Raising a lower bound with cutting planes, one fixed square at a time: 6 electrons in 6 orbitals of dihydroxycarbene with its C–O3–H5 angle at 145°

Dihydroxycarbene (CH₂O₂, SMILES O[C]O, with its heavy atoms numbered from the left), with its C–O3–H5 angle set to 145°. Bond lengths in Å: C–O3 1.29; O3–H5 0.99. We keep 6 electrons in 6 delocalized RHF/def2-SVP orbitals, named by their main parts, and freeze the other 18. Filled in the mean field: 1 = σ(C–O3) + σ(O3–H5), 2 = σ(C–O3) − σ(O3–H5), 3 = p(O3). Empty: 4 = p(C), 5 = σ*(O3–H5) − σ*(C–O3), 6 = σ*(O3–H5) + σ*(C–O3).

Let a_p and b_p remove an up and a down electron from orbital p, and E_pq = a_p†a_q + b_p†b_q. Then H = Σ h_pq E_pq + ½ Σ (pq|rs) (E_pq E_rs − δ_qr E_ps) is defined by these rounded integrals, with h_pq = h_qp and (pq|rs) = (qp|rs) = (rs|pq). Any others are set to zero. That can drop small repulsion integrals, apart from their mean field, which we add to h. With that and the rounding, this H is only a model of the active space. Energies are in millihartree.
h11 = −4598, h22 = −3932, h33 = −3723, h44 = −2155, h55 = −2591, h66 = −2634, h12 = −39, h15 = −513, h16 = 286, h25 = 380, h26 = 591, h34 = 451, h56 = −91
(11|11) = 800, (11|22) = 675, (11|33) = 681, (11|44) = 440, (11|55) = 546, (11|66) = 651, (22|22) = 688, (22|33) = 607, (22|44) = 393, (22|55) = 564, (22|66) = 601, (33|33) = 701, (33|44) = 413, (33|55) = 492, (33|66) = 584, (44|44) = 568, (44|55) = 337, (44|66) = 500, (55|55) = 552, (55|66) = 479, (66|66) = 669
(12|12) = 152, (13|13) = 109, (14|14) = 16, (15|15) = 85, (16|16) = 72, (23|23) = 31, (24|24) = 12, (25|25) = 101, (26|26) = 123, (34|34) = 71, (35|35) = 27, (36|36) = 22, (45|45) = 12, (46|46) = 31, (56|56) = 93
(11|12) = 40, (11|15) = 127, (11|16) = −74, (11|25) = −96, (11|26) = −120, (11|34) = −92, (11|56) = −13, (22|12) = −31, (22|15) = 75, (22|16) = −43, (22|25) = −49, (22|26) = −110, (22|34) = −87, (22|56) = 52, (33|12) = 15, (33|15) = 115, (33|16) = −64, (33|25) = −89, (33|26) = −133, (33|34) = −116, (33|56) = 9, (44|12) = 80, (44|16) = 37, (44|25) = −82, (44|26) = 22, (44|34) = 51, (44|56) = −92, (55|12) = −70, (55|15) = 51, (55|16) = −31, (55|25) = 15, (55|26) = −45, (55|34) = −67, (55|56) = 74, (66|12) = 87, (66|15) = 55, (66|16) = −33, (66|25) = −98, (66|26) = −82, (66|34) = −38, (66|56) = −44
(12|15) = −28, (12|16) = −15, (12|25) = −41, (12|26) = 12, (12|34) = 37, (12|56) = −89, (13|14) = −23, (13|24) = 19, (13|35) = 36, (13|36) = −15, (13|45) = −27, (13|46) = 25, (14|23) = 10, (14|35) = −17, (14|36) = 10, (14|46) = 10, (15|16) = −31, (15|25) = −47, (15|26) = −73, (15|34) = −52, (15|56) = 13, (16|25) = −18, (16|26) = 58, (16|34) = 40, (16|56) = −21, (23|35) = −11, (23|36) = −11, (23|46) = 16, (24|36) = 10, (24|45) = −9, (24|46) = 13, (25|26) = 43, (25|34) = 5, (25|56) = 49, (26|34) = 68, (26|56) = −35, (34|56) = −43, (35|36) = −6, (35|45) = −9, (45|46) = −13

E₀ is the lowest energy of this finite-basis H for 6 electrons with total spin 0. ⟨H⟩ is linear in the moments γ_pq = ⟨E_pq⟩ and Γ(pq|rs) = ⟨E_pq E_rs⟩ − δ_qr γ_ps, the spin-free one- and two-electron reduced density matrices (RDMs). As H is real, we can take the state to be real, with γ_pq = γ_qp and Γ(pq|rs) = Γ(rs|pq) = Γ(qp|sr). Minimizing ⟨H⟩ over all values of the moments that meet a chosen set of necessary conditions is a semidefinite program, and gives a lower bound (the variational 2-RDM method, or bootstrap).

Our operators are the excitations E_pq, the triplet excitations M_pq = √6 b_p†a_q, the singlet pairs S_pq = b_q a_p + b_p a_q, the triplet pairs T_pq = √6 a_q a_p, the hole pairs S† and T†, and c_p = √2 a_p and c†. The square roots only clear fractions. Averaging a state over all directions of its spin leaves γ and Γ unchanged, so we always do so, for trial states too. Then γ and Γ determine the averages of our operators' products. Normal ordering gives
⟨M_pq†M_rs⟩ = 3δ_pr γ_qs − Γ(qp|rs) − 2Γ(qs|rp)
⟨S_pq†S_rs⟩ = Γ(pr|qs) + Γ(ps|qr)
⟨T_pq†T_rs⟩ = Γ(pr|qs) − Γ(ps|qr)
For holes, add 2δ_pq w_rs + 2δ_rs w_pq − δ_ps w_rq − δ_rq w_ps to each Γ(pq|rs), where w = δ − γ.

The N-representability conditions that we impose are:
- Sum rules, two for the number of electrons and one for the total spin: Σ γ_pp = 6, Σ_r Γ(pq|rr) = 5γ_pq and Σ_r Γ(pr|rq) = −γ_pq.
- Box bounds: 0 ≤ γ_pp ≤ 2, 0 ≤ Γ(pp|qq) ≤ 4, and any other γ is within ±1 and Γ within ±2.
- ⟨A†A⟩ ≥ 0 for each single operator A above.
- The square O†O has ⟨O†O⟩ ≥ 0 for every real combination O of the operators in a chosen basis, so that their moment matrix ⟨A†B⟩ is positive semidefinite. It has a block for each type of operator, and the constant 1 counts as type E. Complete blocks give the P (S, T), Q (S†, T†) and G (E, M) conditions.

This H is small enough to diagonalize, so we do that first. To make a trial state, we take the main kets of the exact lowest state, and optimize and round their amplitudes. This trial state, which we don't normalize, gives an upper bound. In its kets, pq creates the singlet pair a_p†b_q† + a_q†b_p†, and pp creates a_p†b_p†.
ψ = 500|11 22 33⟩ − 29|11 33 55⟩ − 28|11 22 44⟩ − 23|11 33 66⟩ + 20|11 22 34⟩ − 14|22 33 55⟩ − 13|11 26 34⟩ − 11|12 33 55⟩ − 10|11 33 56⟩ + 10|12 33 66⟩ − 10|22 33 66⟩ − 8|11 22 55⟩ + 8|15 26 33⟩ + 7|15 22 34⟩ − 6|16 22 34⟩ − 5|12 33 56⟩ − 5|13 22 45⟩ + 5|22 33 56⟩ − 4|11 22 66⟩ + 4|11 23 46⟩ + 4|11 26 44⟩ + 3|13 22 46⟩ + 2|11 22 56⟩ − 2|11 33 44⟩ − 2|15 22 33⟩ − 2|15 22 44⟩ + 2|16 22 44⟩ − 2|22 33 44⟩ + 2|33 55 66⟩ − |11 34 56⟩ + |11 44 66⟩ + |13 26 45⟩ − |15 34 66⟩ + |16 34 55⟩ + |26 34 55⟩
Its energy is U ≈ −15095.683, and its correlation energy, counted from its first ket, is 47. The orbitals hold 1.99, 1.98, 1.98, 0.02, 0.02 and 0.01 electrons. By the gap we mean U minus the lower bound, and by a gain or loss a rise or fall of the lower bound. We also solve with complete blocks beforehand, and use that bound and E₀ to judge our progress and decide when to stop.

We start with these operators in the basis:
Complete blocks: E, T†
The bound is then −15153.3.

Instead of enlarging the basis, we now add cutting planes: single conditions ⟨O†O⟩ ≥ 0, in which O has up to 4 terms with fixed coefficients. The most violated cut on a few operators is the lowest eigenvector of their moment matrix at the minimizer. We also try 1 − θ times that matrix plus θ times the trial state's, which favours an O that nearly annihilates ψ. The eigenvectors are scaled and rounded to integers.

If the square averages to −v at the minimizer and to s in ψ, then moving the minimizer a fraction v/(v + s) of the way to ψ satisfies the cut. So its gain has the ceiling gap × v/(v + s). At each step we search all the operators, in the basis or not, for small sets that give a violated cut, and shortlist up to ten by cheap estimates that use ψ. We make their cuts for θ = 0, 0.5, 0.8 and 0.95, and discard any that the minimizer satisfies. We try the rest by solving again, and keep the best. Those that we show or work through are picked afterwards: the winner, and a random sample that favours cuts from the same set. Choices are made before rounding, and ties or very near ties are broken arbitrarily. Gains, losses and computed bounds follow from the rounded gaps, so a very small gain or loss shows as zero. Moments, matrix entries, weights and other diagnostics are each rounded from unrounded values, so they can disagree in the last digits, or show as zero when small. Numbers are computed in floating point unless they are called proved. Proved bounds are rounded outwards, and the windows between them come from the printed numbers, as do percentages. By the minimizer we mean the optimal moments, taken near their analytic centre if they aren't unique.

The dual solution is a certificate: it writes ⟨H⟩ as the bound plus nonnegative terms, such as weighted squares. A term's slack is its value in ψ, so the slacks add up to the gap and show where the bound, or ψ, falls short. In a tight certificate, an operator's square can therefore have a large weight only if the operator nearly annihilates ψ. A certificate's split into squares isn't unique, so squares that we quote in different places can come from different splits.

Step 1. The gap is 57.6. We try 32 cuts, and show 7.
Slack in each block or other part of the certificate, leaving out any that rounds to zero: box bounds 1, single operators 7, E 49, T† 1.
Terms with most slack, taking at most one from each block: the square of E26 − 0.76 E15 + 0.63 E44 + 0.59 E16 + … with weight 227 has 15.
The minimizer has Γ(34|34) = −0.33 (−0.11 in ψ; coefficient 71 in ⟨H⟩, counting every term with this moment) and Γ(26|26) = −0.24 (−0.09 in ψ; coefficient 123 in ⟨H⟩). For A = M34, B = M26, C = M43 and D = M62,
⟨A†A⟩ = 3γ44 − 2Γ(33|44) − Γ(34|43) = 0
⟨A†B⟩ = −2Γ(23|46) − Γ(26|43) = −0.04, ⟨B†B⟩ = 3γ66 − 2Γ(22|66) − Γ(26|62) = 0
⟨A†C⟩ = −3Γ(34|34) = 0.976, ⟨B†C⟩ = −2Γ(24|36) − Γ(26|34) = 0.274, ⟨C†C⟩ = 3γ33 − 2Γ(33|44) − Γ(34|43) = 5.70
⟨A†D⟩ = −2Γ(24|36) − Γ(26|34) = 0.274, ⟨B†D⟩ = −3Γ(26|26) = 0.73, ⟨C†D⟩ = −2Γ(23|46) − Γ(26|43) = −0.04, ⟨D†D⟩ = 3γ22 − 2Γ(22|66) − Γ(26|62) = 5.80
In ψ, these entries are 0.0207; 0.0061, 0.0183; 0.328, 0.047, 5.92; 0.047, 0.27, 0.01, 5.91.
θ | O | ⟨O†O⟩ | in ψ | ceiling | gain
0 | 5A + 4B − C − D | −11 | 6.6 | 36 | 4.8
0.5 | 8A + 6B − C − D | −24 | 4.6 | 48 | 9.2
0.8 | 13A + 9B − C − D | −49 | 2.8 | 54 | 10.6
0.95 | 27A + 12B − 2C − D | −148 | 4.6 | 56 | 9.2
0.95 | 15 M34 − M43 | −24 | 0.7 | 56 | 5.1
0.8 | 9 S44 + 8 S55 + S22 + S33 | −33 | 2.2 | 54 | 4.8
0 | 4 S22† + 4 S33† + S44† + S55† | −9.3 | 4.5 | 39 | 4.1
We keep the square of 13 M34 + 9 M26 − M43 − M62. To see why M26 and M62 go together, note that M26|11 33 66⟩ = −M62|11 22 33⟩. These kets have amplitudes −23 and 500 in ψ, so they cancel in M26 − 0.046 M62. Its square averages to 0.0059 in ψ, against 0.018 for M26 alone.

Step 2. The gap is 47.0. We try 31 cuts, and show 8.
The minimizer has Γ(25|25) = −0.28 (−0.11 in ψ; coefficient 101 in ⟨H⟩). For A = M25, B = M15, C = M26 and D = M52,
⟨A†A⟩ = 3γ55 − 2Γ(22|55) − Γ(25|52) = 0.016
⟨A†B⟩ = −2Γ(12|55) − Γ(15|52) = 0.0196, ⟨B†B⟩ = 3γ55 − 2Γ(11|55) − Γ(15|51) = 0.004
⟨A†C⟩ = 3γ56 − 2Γ(22|56) − Γ(25|62) = −0.019, ⟨B†C⟩ = −2Γ(12|65) − Γ(15|62) = 0.029, ⟨C†C⟩ = 3γ66 − 2Γ(22|66) − Γ(26|62) = 0.018
⟨A†D⟩ = −3Γ(25|25) = 0.826, ⟨B†D⟩ = −3Γ(15|25) = −0.225, ⟨C†D⟩ = −3Γ(25|26) = 0.27, ⟨D†D⟩ = 3γ22 − 2Γ(22|55) − Γ(25|52) = 5.81
In ψ, these entries are 0.03; −0.01, 0.01; 0.01, −0.01, 0.02; 0.34, −0.13, 0.12, 5.92.
θ | O | ⟨O†O⟩ | in ψ | ceiling | gain
0 | 5A − 2B + 2C − D | −4.9 | 2.9 | 30 | 3.4
0.5 | 7A − 4B + 3C − D | −11 | 2.4 | 39 | 6.1
0.8 | 9A − 4B + 3C − D | −14 | 2.3 | 40 | 6.3
0.8 | 10 S55 + 8 S44 + S22 + S33 | −25 | 2.1 | 43 | 2.8
0.5 | 12 S55 + S22 + S33 | −15 | 4.0 | 37 | 3.9
0.95 | 23 S11† + 2 S22† + S55† | −17 | 1.8 | 43 | 2.6
0.95 | 30 S33† + 10 S22† + 2 S44† + S55† | −60 | 3.2 | 45 | 0.8
0.5 | 9 S22† + S55† | −6.0 | 1.9 | 36 | 3.1
We keep the square of 9 M25 − 4 M15 + 3 M26 − M52. Note that M25|11 33 55⟩ = −M52|11 22 33⟩. These kets have amplitudes −29 and 500 in ψ, so they cancel in M25 − 0.058 M52. Its square averages to 0.010 in ψ, against 0.029 for M25 alone.

Step 3. The gap is 40.7. We try 28 cuts, and show 8.
Terms with most slack: the square of E16 + 0.93 E26 − 0.77 E15 + 0.67 E44 + … with weight 190 has 10.
The minimizer has Γ(16|26) = −0.11 (−0.04 in ψ; coefficient 116 in ⟨H⟩) and Γ(26|26) = −0.19 (−0.09 in ψ; coefficient 123 in ⟨H⟩). For A = M26, B = M16, C = M61 and D = M62,
⟨A†A⟩ = 3γ66 − 2Γ(22|66) − Γ(26|62) = 0.014
⟨A†B⟩ = −2Γ(12|66) − Γ(16|62) = −0.032, ⟨B†B⟩ = 3γ66 − 2Γ(11|66) − Γ(16|61) = 0.0134
⟨A†C⟩ = −3Γ(16|26) = 0.318, ⟨B†C⟩ = −3Γ(16|16) = 0.45, ⟨C†C⟩ = 3γ11 − 2Γ(11|66) − Γ(16|61) = 5.88
⟨A†D⟩ = −3Γ(26|26) = 0.558, ⟨B†D⟩ = −3Γ(16|26) = 0.318, ⟨C†D⟩ = 3γ12 − 2Γ(12|66) − Γ(16|62) = −0.03, ⟨D†D⟩ = 3γ22 − 2Γ(22|66) − Γ(26|62) = 5.86
In ψ, these entries are 0.0183; 0.0055, 0.0097; 0.118, 0.12, 5.94; 0.27, 0.118, 0.01, 5.91.
θ | O | ⟨O†O⟩ | in ψ | ceiling | gain
0 | 7A + 6B − C − D | −11 | 5.3 | 27.5 | 3.4
0.5 | 9A + 8B − C − D | −19 | 4.0 | 34 | 4.9
0.8 | 14A + 12B − C − D | −37 | 2.1 | 39 | 5.5
0.95 | 27A + 22B − 2D − C | −117 | 3.0 | 40 | 4.9
0.5 | 10 M35 − 7 M14 + M41 − M53 | −26 | 6.1 | 33 | 2.5
0.5 | 8 M35 − 5 M14 − M53 | −13 | 3.7 | 32 | 1.8
0 | 6 S33† + 5 S11† + S44† + S55† | −11 | 4.1 | 30 | 2.3
0.8 | 12 S11† + 8 S33† + S55† | −20 | 2.7 | 36 | 3.5
We keep the square of 14 M26 + 12 M16 − M61 − M62. Since M16 puts an electron into the nearly full σ(C–O3) + σ(O3–H5), it nearly annihilates ψ, and its square averages to only 0.010 there.

Step 4. The gap is 35.2. We try 28 cuts, and show 8.
The minimizer has Γ(15|15) = −0.18 (−0.06 in ψ; coefficient 85 in ⟨H⟩) and Γ(11|11) = 1.961 (1.984 in ψ). For A = S11† and B = S55†,
⟨A†A⟩ = 4 − 4γ11 + 2Γ(11|11) = 0
⟨A†B⟩ = 2Γ(15|15) = −0.368, ⟨B†B⟩ = 4 − 4γ55 + 2Γ(55|55) = 3.90
In ψ, these entries are 0.0056; −0.111, 3.96.
θ | O | ⟨O†O⟩ | in ψ | ceiling | gain
0 | 9A + B | −2.7 | 2.4 | 18.6 | 0.9
0.5 | 13A + B | −5.7 | 2.0 | 26.1 | 1.8
0.8 | 20A + B | −11 | 1.8 | 30 | 2.0
0.95 | 27A + B | −16 | 2.0 | 31 | 1.7
0.95 | 19 M14 − 16 M35 + M53 | −51 | 2.9 | 33 | 2.1
0.8 | 13 M15 − 13 M34 + M43 − M51 | −35 | 3.1 | 32 | 4.2
0.95 | 26 S44 + 12 S55 + 2 S33 + S22 | −86 | 2.7 | 34 | 1.8
0.95 | 25 S11† + 3 S33† + S55† | −23 | 2.2 | 32 | 2.9
We keep the square of 13 M15 − 13 M34 + M43 − M51. Note that M34|11 22 44⟩ = −M43|11 22 33⟩. These kets have amplitudes −28 and 500 in ψ, so they cancel in M34 − 0.056 M43. Its square averages to 0.0025 in ψ, against 0.021 for M34 alone.

Step 5. The gap is 31.0. We try 20 cuts, and show 8.
The minimizer has Γ(35|35) = −0.23 (−0.03 in ψ; coefficient 27 in ⟨H⟩) and Γ(36|36) = −0.18 (−0.02 in ψ; coefficient 22 in ⟨H⟩). For A = S33†, B = S11†, C = S55† and D = S66†,
⟨A†A⟩ = 4 − 4γ33 + 2Γ(33|33) = 0.028
⟨A†B⟩ = 2Γ(13|13) = −0.029, ⟨B†B⟩ = 4 − 4γ11 + 2Γ(11|11) = 0
⟨A†C⟩ = 2Γ(35|35) = −0.453, ⟨B†C⟩ = 2Γ(15|15) = −0.27, ⟨C†C⟩ = 4 − 4γ55 + 2Γ(55|55) = 3.92
⟨A†D⟩ = 2Γ(36|36) = −0.364, ⟨B†D⟩ = 2Γ(16|16) = −0.23, ⟨C†D⟩ = 2Γ(56|56) = 0.01, ⟨D†D⟩ = 4 − 4γ66 + 2Γ(66|66) = 3.93
In ψ, these entries are 0.014; 0.0036, 0.0056; −0.062, −0.11, 3.96; −0.03, −0.08, 0.01, 3.95.
θ | O | ⟨O†O⟩ | in ψ | ceiling | gain
0 | 6A + 5B + C + D | −7.7 | 5.8 | 17.7 | 1.6
0.5 | 9B + 8A + C + D | −17 | 4.9 | 24.1 | 2.9
0.8 | 17B + 9A + C + D | −30 | 3.7 | 27.6 | 3.6
0.95 | 35B + 4A + C + D | −41 | 2.0 | 30 | 1.8
0.5 | 11 M35 − 9 M14 + M41 − M53 | −26 | 5.5 | 25.6 | 2.0
0.8 | 13 M35 − 11 M14 − M53 | −26 | 2.9 | 27.9 | 1.4
0.8 | 17 M15 − 11 M26 − M51 + M62 | −24 | 5.1 | 25.6 | 1.8
0 | 5 S44 + 5 S55 + S22 + S33 | −7.5 | 3.8 | 20.6 | 1.2
We keep the square of 17 S11† + 9 S33† + S55† + S66†. Note that S11†|22 33 55⟩ = S55†|11 22 33⟩. These kets have amplitudes −14 and 500 in ψ, so they cancel in S11† + 0.028 S55†. Its square averages to 0.0025 in ψ, against 0.0056 for S11† alone.

Step 6. The gap is 27.41. We try 21 cuts, and show 7.
Slack by part: single operators 1.1, E 21.2, cuts 4.4, T† 0.7.
Terms with most slack: the square of E16 + 0.99 E26 + 0.93 E44 + 0.84 E34 + … with weight 132 has 5; the square of M25 − 0.44 M15 + 0.33 M26 − 0.11 M52 with weight 71 has 2.0.
The minimizer has Γ(24|24) = −0.21 (−0.01 in ψ; coefficient 12 in ⟨H⟩) and Γ(22|44) = 0.08 (0.03 in ψ). For A = M24, B = M36, C = M42 and D = M63,
⟨A†A⟩ = 3γ44 − 2Γ(22|44) − Γ(24|42) = 0
⟨A†B⟩ = −2Γ(23|64) − Γ(24|63) = −0.0187, ⟨B†B⟩ = 3γ66 − 2Γ(33|66) − Γ(36|63) = 0.008
⟨A†C⟩ = −3Γ(24|24) = 0.62, ⟨B†C⟩ = −Γ(24|36) − 2Γ(26|34) = 0.27, ⟨C†C⟩ = 3γ22 − 2Γ(22|44) − Γ(24|42) = 5.78
⟨A†D⟩ = −Γ(24|36) − 2Γ(26|34) = 0.27, ⟨B†D⟩ = −3Γ(36|36) = 0.32, ⟨C†D⟩ = −2Γ(23|64) − Γ(24|63) = −0.02, ⟨D†D⟩ = 3γ33 − 2Γ(33|66) − Γ(36|63) = 5.82
In ψ, these entries are 0.00747; 0.0024, 0.0098; 0.0235, 0.199, 5.90; 0.1986, 0.047, 0.00, 5.92.
θ | O | ⟨O†O⟩ | in ψ | ceiling | gain
0 | 9A + 6B − C − D | −13 | 6.1 | 18.7 | 1.24
0.5 | 11A + 8B − C − D | −20 | 5.0 | 21.9 | 1.45
0.8 | 16A + 13B − C − D | −39 | 2.9 | 25.5 | 1.38
0.95 | 27A + 17B − C − D | −71 | 1.9 | 26.7 | 1.03
0 | M33 + M34 | −0.10 | 0.014 | 24.0 | 0.47
0.5 | S34 + S44 | −0.069 | 0.0078 | 24.6 | 1.05
0.95 | 31 S33† + 7 S22† + 2 S44† + S55† | −19 | 2.5 | 24.2 | 0.08
We keep the square of 11 M24 + 8 M36 − M42 − M63. Since M36 takes an electron from the nearly empty orbital 6, it nearly annihilates ψ, and its square averages to only 0.010 there.

Step 7. The gap is 25.96. We try 16 cuts, and show 5.
The minimizer has Γ(33|34) = 0.113 (0.078 in ψ; coefficient −232 in ⟨H⟩) and γ33 = 1.956 (1.983 in ψ). For A = M33, B = M34 and C = M16,
⟨A†A⟩ = 3γ33 − 3Γ(33|33) = 0.06
⟨A†B⟩ = 3γ34 − 3Γ(33|34) = −0.115, ⟨B†B⟩ = 3γ44 − 2Γ(33|44) − Γ(34|43) = 0.066
⟨A†C⟩ = −2Γ(13|36) − Γ(16|33) = −0.028, ⟨B†C⟩ = −2Γ(13|46) − Γ(16|43) = −0.02, ⟨C†C⟩ = 3γ66 − 2Γ(11|66) − Γ(16|61) = 0.02
In ψ, these entries are 0.0288; −0.01751, 0.0207; −0.0014, 0.0042, 0.01.
θ | O | ⟨O†O⟩ | in ψ | ceiling | gain
0 | 2A + 2B + C | −0.59 | 0.079 | 22.9 | 0.94
0.95 | A + B | −0.10 | 0.014 | 22.8 | 0.56
0.8 | 12 S56 − 6 S66 − S12 | −5.0 | 0.50 | 23.6 | 1.11
0.8 | S34 + S44 | −0.070 | 0.0078 | 23.4 | 1.03
0 | S33† − S34† | −0.062 | 0.010 | 22.4 | 0.53
We keep the square of 12 S56 − 6 S66 − S12. Note that S56|12 33 56⟩ = −2 S12|11 22 33⟩ and S56|15 26 33⟩ = S12|11 22 33⟩. In ψ, |12 33 56⟩, |15 26 33⟩ and |11 22 33⟩ have amplitudes −5, 8 and 500, so they cancel in S56 − 0.036 S12. Its square averages to 0.0021 in ψ, against 0.0047 for S56 alone.

Step 8. The gap is 24.85. We try 7 cuts, and show 5.
The minimizer has Γ(33|34) = 0.112 (0.078 in ψ; coefficient −232 in ⟨H⟩) and Γ(34|44) = −0.036 (−0.006 in ψ; coefficient 102 in ⟨H⟩). For A = M34, B = M16, C = M33 and D = M44,
⟨A†A⟩ = 3γ44 − 2Γ(33|44) − Γ(34|43) = 0.0605
⟨A†B⟩ = −2Γ(13|46) − Γ(16|43) = −0.019, ⟨B†B⟩ = 3γ66 − 2Γ(11|66) − Γ(16|61) = 0.022
⟨A†C⟩ = 3γ34 − 3Γ(33|34) = −0.1138, ⟨B†C⟩ = −2Γ(13|36) − Γ(16|33) = −0.029, ⟨C†C⟩ = 3γ33 − 3Γ(33|33) = 0.0614
⟨A†D⟩ = −3Γ(34|44) = 0.1070, ⟨B†D⟩ = −2Γ(14|46) − Γ(16|44) = 0.025, ⟨C†D⟩ = −Γ(33|44) − 2Γ(34|43) = −0.0635, ⟨D†D⟩ = 3γ44 − 3Γ(44|44) = 0.0911
In ψ, these entries are 0.0207; 0.004, 0.01; −0.0175, −0.0014, 0.0288; 0.0175, 0.001, −0.02636, 0.0288.
θ | O | ⟨O†O⟩ | in ψ | ceiling | gain
0 | 2A + B + C − D | −0.52 | 0.074 | 21.8 | 1.22
0.95 | 3C + 2D + A | −0.039 | 0.044 | 11.7 | 0.01
0.5 | M33 + M34 | −0.11 | 0.014 | 22.0 | 0.54
0.8 | S34 + S44 | −0.067 | 0.0078 | 22.3 | 0.88
0 | S33† − S34† | −0.062 | 0.010 | 21.4 | 0.65
We keep the square of 2 M34 + M16 + M33 − M44.

Step 9. The gap is 23.63. We try 19 cuts, and show 8.
The minimizer has Γ(11|33) = 3.91 (3.95 in ψ) and Γ(14|36) = −0.08 (0.01 in ψ; coefficient 20 in ⟨H⟩). For A = S13†, B = S45† and C = S46†,
⟨A†A⟩ = 2 − γ11 − γ33 + Γ(11|33) + Γ(13|31) = 0
⟨A†B⟩ = Γ(14|35) + Γ(15|34) = 0.109, ⟨B†B⟩ = 2 − γ44 − γ55 + Γ(44|55) + Γ(45|54) = 1.95
⟨A†C⟩ = Γ(14|36) + Γ(16|34) = −0.165, ⟨B†C⟩ = −γ56 + Γ(44|56) + Γ(45|64) = 0.01, ⟨C†C⟩ = 2 − γ44 − γ66 + Γ(44|66) + Γ(46|64) = 1.96
In ψ, these entries are 0.00354; 0.0664, 1.97; −0.0469, −0.003, 1.97.
θ | O | ⟨O†O⟩ | in ψ | ceiling | gain
0 | 13A − B + C | −3.2 | 1.6 | 15.8 | 0.52
0.5 | 17A − B + C | −5.4 | 1.1 | 19.6 | 0.71
0.8 | 23A − B + C | −8.7 | 0.61 | 22.1 | 0.75
0.95 | 40A − B + C | −18 | 0.5 | 23.0 | 0.56
0.8 | 15 M14 − 11 M35 + 7 M36 + M53 | −17 | 3.6 | 19.5 | 0.67
0.5 | 12 M14 − 11 M35 − M41 + M53 | −17 | 5.1 | 18.2 | 0.80
0 | 8 M14 + 5 M36 − M41 | −4.5 | 5.3 | 10.9 | 0.41
0.5 | S16† + S25† | −0.025 | 0.013 | 15.5 | 0.47
We keep the square of 12 M14 − 11 M35 − M41 + M53.

Step 10. The gap is 22.83. We try 23 cuts, and show 6.
The minimizer has Γ(11|44) = 0.06 (0.03 in ψ) and Γ(14|14) = −0.09 (−0.01 in ψ; coefficient 16 in ⟨H⟩). For A = M14, B = M36, C = M41 and D = M63,
⟨A†A⟩ = 3γ44 − 2Γ(11|44) − Γ(14|41) = 0
⟨A†B⟩ = −2Γ(13|64) − Γ(14|63) = −0.018, ⟨B†B⟩ = 3γ66 − 2Γ(33|66) − Γ(36|63) = 0.035
⟨A†C⟩ = −3Γ(14|14) = 0.277, ⟨B†C⟩ = −Γ(14|36) − 2Γ(16|34) = 0.27, ⟨C†C⟩ = 3γ11 − 2Γ(11|44) − Γ(14|41) = 5.85
⟨A†D⟩ = −Γ(14|36) − 2Γ(16|34) = 0.27, ⟨B†D⟩ = −3Γ(36|36) = 0.21, ⟨C†D⟩ = −2Γ(13|64) − Γ(14|63) = −0.02, ⟨D†D⟩ = 3γ33 − 2Γ(33|66) − Γ(36|63) = 5.87
In ψ, these entries are 0.0057; 0.0018, 0.01; 0.023, 0.106, 5.93; 0.106, 0.05, 0.00, 5.92.
θ | O | ⟨O†O⟩ | in ψ | ceiling | gain
0 | 11A + 7B − C − D | −8.1 | 8.3 | 11.3 | 0.40
0.5 | 18A + 10B − C − D | −21 | 7.6 | 16.8 | 0.74
0.8 | 30A + 13B − C − D | −42 | 8.3 | 19.1 | 0.75
0.95 | 40A + 7B − D | −27 | 7.4 | 17.9 | 0.28
0.95 | 40 S44 + 10 S66 + 2 S33 + S22 | −61 | 3.2 | 21.7 | 0.33
0.5 | 14 S13† + S46† | −3.0 | 1.4 | 15.6 | 0.45
We keep the square of 30 M14 + 13 M36 − M41 − M63.

Step 11. The gap is 22.08. We try 17 cuts, and show 4.
The minimizer has Γ(22|66) = 0.007 (0.012 in ψ) and Γ(26|62) = 0.007 (0.002 in ψ; coefficient 123 in ⟨H⟩). For A = T26 and B = T16,
⟨A†A⟩ = Γ(22|66) − Γ(26|62) = 0
⟨A†B⟩ = Γ(12|66) − Γ(16|62) = −0.01584, ⟨B†B⟩ = Γ(11|66) − Γ(16|61) = 0.0348
In ψ, these entries are 0.00974; −0.01367, 0.0333.
θ | O | ⟨O†O⟩ | in ψ | ceiling | gain
0 | 3A + B | −0.060 | 0.039 | 13.4 | 0.60
0.5 | 2A + B | −0.029 | 0.018 | 13.6 | 0.35
0.8 | M12 + M33 + M34 − M56 | −0.077 | 0.041 | 14.4 | 0.30
0.8 | 25 M34 + 18 M16 − 2 M43 − M61 | −32 | 8.1 | 17.6 | 0.27
We keep the square of 3 T26 + T16.

Steps 12 to 16, showing only what we keep:
step | gap | θ | O | ⟨O†O⟩ | in ψ | ceiling | gain
12 | 21.48 | 0.5 | 18 M34 + 16 M16 − 2 M43 − M61 | −24 | 10 | 15.2 | 0.38
13 | 21.10 | 0.5 | 10 S22† + 9 S11† + S55† + S66† | −6.9 | 0.81 | 18.9 | 0.67
14 | 20.43 | 0.8 | 18 S12† − 6 S22† − S55† | −6.5 | 1.9 | 15.8 | 0.82
15 | 19.61 | 0.5 | 13 M15 − 13 M26 − M51 + M62 | −12 | 5.0 | 13.8 | 0.66
16 | 18.95 | 0.5 | 15 S55 + 13 S66 + 2 S22 + S33 | −19 | 4.8 | 15.1 | 0.67

With 16 cuts, the bound is −15113.96 and the gap is 18.28. We stop here to keep the program small. These are the cuts' weights in the final certificate, and what each is now worth:
step | gain when added | weight now | loss if removed now
1 | 10.6 | 0.12 | 2.76
2 | 6.3 | 0.40 | 1.35
3 | 5.5 | 0.21 | 2.42
4 | 4.2 | 0.13 | 2.88
5 | 3.6 | 0.069 | 0.67
6 | 1.45 | 0.15 | 2.28
7 | 1.11 | 0.27 | 0.55
8 | 1.22 | 4.0 | 1.03
9 | 0.80 | 0.13 | 1.43
10 | 0.75 | 0.019 | 0.34
11 | 0.60 | 14 | 0.42
12 | 0.38 | 0.045 | 0.83
13 | 0.67 | 0.21 | 0.89
14 | 0.82 | 0.16 | 0.55
15 | 0.66 | 0.12 | 0.86
16 | 0.67 | 0.073 | 0.67
Putting the cuts' terms into the basis instead (34 more operators), so that the solver can choose the coefficients, leaves a gap of 8.38.

For comparison, we can always take the most violated cut that we find, with θ = 0. To offset the factors √6, we divide the violations in blocks M, T and T† by 3 before comparing them. That gives these cuts and gaps: 4 S44 + 4 S55 + S22 + S33 → 54.0; 5 S22† + 4 S11† + S55† + S66† → 47.4; 5 S33† + 3 S11† + S44† → 45.6; 7 S33† + 6 S22† + S44† + S55† → 43.7; 6 S44 + 6 S55 − S12 + S33 → 43.2; 7 S22† − 6 S12† + S55† + S56† → 40.6; 6 S46 − 5 S45 + S13 + S23 → 39.2; 7 S44 + 7 S66 + S22 + S33 → 38.1; 7 S55 + 7 S66 + S22 + S33 → 37.0; 11 S66 − 8 S56 + 2 S12 + S11 → 35.3. After as many cuts, the search above had 22.08.

Completing every block, which gives all of P, Q and G, would leave a gap of 2.749. Adding the T1 and T2 conditions as well, ⟨O†O + OO†⟩ ≥ 0 for every cubic O, would leave 0.489.

The sum-of-squares certificate for the conditions that we chose, rounded to rational numbers and verified in exact arithmetic, proves E₀ ≥ −15113.97.

With the trial state, we have proved −15113.97 ≤ E₀ ≤ −15095.68, a window of 18.29, or 39% of ψ's correlation energy. Our earlier diagonalization gave E₀ ≈ −15096.09, so the lower bound is off by 17.88 and the upper by 0.41.